H in an anisotropic trap, m = 1, odd in z: a lower bound from the local energy, built term by term

An electron moves at distance r from a charge 1 fixed at the origin, and at distance ρ from the z axis. A harmonic trap centred on the origin has frequency 0.06 along z and 0.2 across. E is the lowest level with angular momentum 1 about the z axis that is odd in z. In atomic units
  H = −∇²/2 + V, with V = −1/r + ρ²/50 + 9z²/5000.
A large variational calculation gives E ≈ 0.266226 (computed). The task is to prove a lower bound without a basis set.

The configurations are 0 ≤ ρ ≤ r, and V = −1/r + 9r²/5000 + 91ρ²/5000. The lowest state is unique and has no nodes beyond those that its symmetry forces, so it is χ times a function of r and ρ, where χ = (x + iy)z. As ∇²χ = 0, ∇²(χf) = χΔf, where Δf = ∇²f + 2∇χ·∇f/χ. Then
  |∇r|² = 1, |∇ρ|² = 1, ∇r·∇ρ = ρ/r, Δr = 6/r, Δρ = 3/ρ.

The local energy of φ = χ exp(−S) is
  W = Hφ/φ = V + ΔS/2 − |∇S|²/2.
For any state ψ of this form, integration by parts gives ⟨ψ|H − W|ψ⟩ = ∫|∇ψ − ψ∇φ/φ|²/2 ≥ 0, so E ≥ inf W (Barta's inequality). Here S must be finite inside the region. It may have cusps, but no kink across a surface, which would add a delta function to W. W is concave in the coefficients of S, so optimizing them is a convex problem with one constraint for each configuration, and only a few constraints are active. Adding a multiple of f to S changes W at the rate Δf/2 − ∇S·∇f. It can raise the best bound by at most its coefficient times the sum of these rates, weighted by the active constraints' Lagrange multipliers. Limits are for ε → 0⁺. Where W diverges, the constraint is that its leading coefficient is not negative, and the rates are those of that coefficient. The rates use the printed coefficients. Multipliers and optimized values are only computed. The multipliers add up to 1, apart from those where W diverges, and negligible ones are left out. “Proved” means that W ≥ the bound, with its denominators cleared, was verified rigorously for all configurations by Bernstein subdivision. Proved bounds are rounded down, and the gaps and their percentages come from the bounds and E as printed.

Start with S = αr, for which
  W = (3α − 1)/r − α²/2 + 9r²/5000 + 91ρ²/5000.
With α = 0.5, E ≥ 0.01 is proved, which leaves a gap of 0.26 to the computed E.
At the optimum, the active constraint is:
  (1) r = 5.6, ρ = 0 (along the axis): multiplier 1
Constraint (1) lies on ρ = 0, where
  W = (3α − 1)/r − α²/2 + 9r²/5000.

Each new term comes from a scan of simple ones, with constants sized from the variational wave function. Every candidate in turn is added, with all the coefficients roughly optimized, and one is picked by how much of the gap it closes, with a penalty for a long Δf. The other candidates shown are sampled afterwards, favouring those that gain, but leaving out any that beat it or nearly tie. Pairs of the candidates shown are tried too, though some may be skipped. A pair is kept only if it looks clearly better than those tried that include the term picked and have no tiny coefficient. The search also tries dropping a term that it added earlier, or changing any constant in it. These tries are reported only when they are adopted.

Round 1. About 60 candidates are tried for a term βf, including these:
  f = r²/(10 + r), Δf = 14/(10 + r) − 10r/(10 + r)² + 2r²/(10 + r)³.
  f = ρ², Δf = 8.
  f = ρ⁴/(20 + r²), Δf = 24ρ²/(20 + r²) − 30ρ⁴/(20 + r²)² + 8r²ρ⁴/(20 + r²)³.
Two more from the sample are left out, because their weighted sums of rates are unreliable.
With all the coefficients optimized again:
  f | rate at (1) | best β | bound
  r²/(10 + r) | 0.047 | 0.35 | 0.031
  ρ² | 4 | 0.051 | 0.225
  ρ⁴/(20 + r²) | 0 | no gain (meaning under about 1% of what is left to gain)
Keep ρ², so that S = αr + βρ².
With β = 0.051 and α = 0.5, E ≥ 0.223 is proved, which leaves a gap of 0.043.
At the optimum, the active constraints are:
  (1) r = 3.46, ρ = 3.46 (perpendicular to the axis): multiplier 0.66
  (2) r = 5.4, ρ = 0 (along the axis): multiplier 0.34
Constraint (1) lies on r = ρ, where
  W = (3α − 1)/ρ + 4β + ρ²/50 − (α + 2βρ)²/2.

Round 2. About 60 candidates are tried for a term γf, including these:
  f = ρ³/(2 + r), Δf = 15ρ/(2 + r) − 12ρ³/(r(2 + r)²) + 2ρ³/(2 + r)³.
  f = ln(50 + r² − ρ²), Δf = 6/(50 + r² − ρ²) − 4r²/(50 + r² − ρ²)² + 4ρ²/(50 + r² − ρ²)².
  f = ρ⁶/r⁵, Δf = 48ρ⁴/r⁵ − 60ρ⁶/r⁷.
  f = ρ²/(50 + r²), Δf = 8/(50 + r²) − 22ρ²/(50 + r²)² + 8r²ρ²/(50 + r²)³.
  f = ρ³/(5 + r), Δf = 15ρ/(5 + r) − 12ρ³/(r(5 + r)²) + 2ρ³/(5 + r)³.
With all the coefficients optimized again:
  f | rates at (1), (2) | weighted sum | best γ | bound
  ρ³/(2 + r) | −1.8, 0 | −1.2 | −0.0089 | 0.232
  ln(50 + r² − ρ²) | 0.06, −0.040 | 0.026 | 1.5 | 0.253
  ρ⁶/r⁵ | −2.6, 0 | −1.7 | −0.0086 | 0.232
  ρ²/(50 + r²) | −0.044, 0.051 | −0.012 | −1.8 | 0.244
  ρ³/(5 + r) | −1.0, 0 | −0.66 | −0.015 | 0.231
Keep ln(50 + r² − ρ²), so that S = αr + βρ² + γ ln(50 + r² − ρ²).
With γ = 1.5, β = 0.078 and α = 0.334, E ≥ 0.2532 is proved, which leaves a gap of 0.013.
At the optimum, the active constraints are:
  (1) r = 4.41, ρ = 2.95 (at 42° to the axis): multiplier 1
  (2) r = ε, ρ = 0 (at the origin, along the axis): εW → 3α − 1, multiplier 0.024

Round 3. About 60 candidates are tried for a term δf, including these:
  f = ln(2 + r), Δf = 6/(r(2 + r)) − 1/(2 + r)².
  f = r²ρ²/(50 + r²), Δf = 8r²/(50 + r²) + 22ρ²/(50 + r²) − 30r²ρ²/(50 + r²)² + 8r⁴ρ²/(50 + r²)³.
  f = ln(20 + r²), Δf = 14/(20 + r²) − 4r²/(20 + r²)².
One more from the sample is left out, because its weighted sum of rates is unreliable.
With all the coefficients optimized again:
  f | rates at (1), (2) | weighted sum | best δ | bound
  ln(2 + r) | −0.025, 1.5 | 0.011 | 0.91 | 0.2567
  r²ρ²/(50 + r²) | 0.28, 0 | 0.28 | 0.018 | 0.2586
  ln(20 + r²) | −0.018, 0 | −0.018 | −0.67 | 0.2599
Keep ln(20 + r²), so that S = αr + βρ² + γ ln(50 + r² − ρ²) + δ ln(20 + r²).
With δ = −0.7, γ = 2.2, β = 0.0884 and α = 0.392, E ≥ 0.2597 is proved, which leaves a gap of 0.0065.
At the optimum, the active constraints are:
  (1) r = 5.22, ρ = 3.36 (at 40° to the axis): multiplier 0.63
  (2) r = 2.97, ρ = 2.02 (at 43° to the axis): multiplier 0.32
  (3) r = 2.2, ρ = 2.2 (perpendicular to the axis): multiplier 0.05

Round 4. About 55 candidates are tried for a term ηf, including these:
  f = ρ⁴/(5 + r)³, Δf = 24ρ²/(5 + r)³ − 42ρ⁴/(r(5 + r)⁴) + 12ρ⁴/(5 + r)⁵.
  f = ρ⁴/(10 + r)⁴, Δf = 24ρ²/(10 + r)⁴ − 56ρ⁴/(r(10 + r)⁵) + 20ρ⁴/(10 + r)⁶.
  f = (r² − ρ²)/(10 + r), Δf = 6/(10 + r) − 10r/(10 + r)² + 10ρ²/(r(10 + r)²) + 2r²/(10 + r)³ − 2ρ²/(10 + r)³.
  f = r² − ρ², Δf = 6.
With all the coefficients optimized again:
  f | rates at (1), (2), (3) | weighted sum | best η | bound
  ρ⁴/(5 + r)³ | 0.0095, 0.044, 0.022 | 0.021 | 0.079 | 0.2610
  ρ⁴/(10 + r)⁴ | 0.00019, 0.00084, 0.00055 | 0.00042 | 4.3 | 0.2610
  (r² − ρ²)/(10 + r) | −0.043, 0.084, 0.25 | 0.012 | 0.34 | 0.2629
  r² − ρ² | −0.58, 1.4, 3 | 0.23 | 0.0091 | 0.2612
Keep (r² − ρ²)/(10 + r), so that S = αr + βρ² + γ ln(50 + r² − ρ²) + δ ln(20 + r²) + η(r² − ρ²)/(10 + r).
With η = 0.34, δ = −0.41, γ = 0.8, β = 0.0903 and α = 0.3334, E ≥ 0.2628 is proved, which leaves a gap of 0.0034.
At the optimum, the active constraints are:
  (1) r = 3.73, ρ = 1.88 (at 30° to the axis): multiplier 0.7
  (2) r = 5.6, ρ = 4.6 (at 55° to the axis): multiplier 0.3
  (3) r = ε, ρ = 0 (at the origin, along the axis): εW → 3α − 1, multiplier 0.0041

Round 5. About 50 candidates are tried for a term ζf, including these:
  f = ln(5 + r), Δf = 6/(r(5 + r)) − 1/(5 + r)².
  f = ρ²/r, Δf = 8/r − 8ρ²/r³.
  f = (r² − ρ²)/(50 + r²), Δf = 6/(50 + r²) − 22r²/(50 + r²)² + 22ρ²/(50 + r²)² + 8r⁴/(50 + r²)³ − 8r²ρ²/(50 + r²)³.
  f = r²/(10 + r).
  f = ρ⁴/(10 + r)⁴.
  f = r²ρ²/(50 + r²).
With all the coefficients optimized again:
  f | rates at (1), (2), (3) | weighted sum | best ζ | bound
  ln(5 + r) | 0.016, −0.052, 0.6 | −0.0019 | −1.1 | 0.2642
  ρ²/r | 0.50, −0.74, 4 | 0.14 | 0.0050 | 0.2632
  (r² − ρ²)/(50 + r²) | −0.0115, 0.0124, 0 | −0.0043 | −0.59 | 0.2650
  r²/(10 + r) | 0.13, −0.27, 0 | 0.01 | 0.18 | 0.2641
  ρ⁴/(10 + r)⁴ | 0.00074, −0.0025, 0 | −0.00023 | −3.1 | 0.2634
  r²ρ²/(50 + r²) | 0.74, −2.4, 0 | −0.20 | −0.013 | 0.2648
Keep (r² − ρ²)/(50 + r²), so that S = αr + βρ² + γ ln(50 + r² − ρ²) + δ ln(20 + r²) + η(r² − ρ²)/(10 + r) + ζ(r² − ρ²)/(50 + r²).
With ζ = −0.6, η = 0.54, δ = −0.4, γ = 0.53, β = 0.09001 and α = 0.3335, E ≥ 0.26495 is proved, which leaves a gap of 0.0013.

In all, S = 0.3335r + 0.09001ρ² + 0.53 ln(50 + r² − ρ²) − 0.4 ln(20 + r²) + 0.54(r² − ρ²)/(10 + r) − 0.6(r² − ρ²)/(50 + r²)
gives E ≥ 0.26495. The gap is 0.50% of the first one. Optimized, all the terms give 0.26501, and leaving out one that was added earlier would give:
  without ρ²: 0.219
  without ln(50 + r² − ρ²): 0.2610
  without ln(20 + r²): 0.2585
  without (r² − ρ²)/(10 + r): 0.2600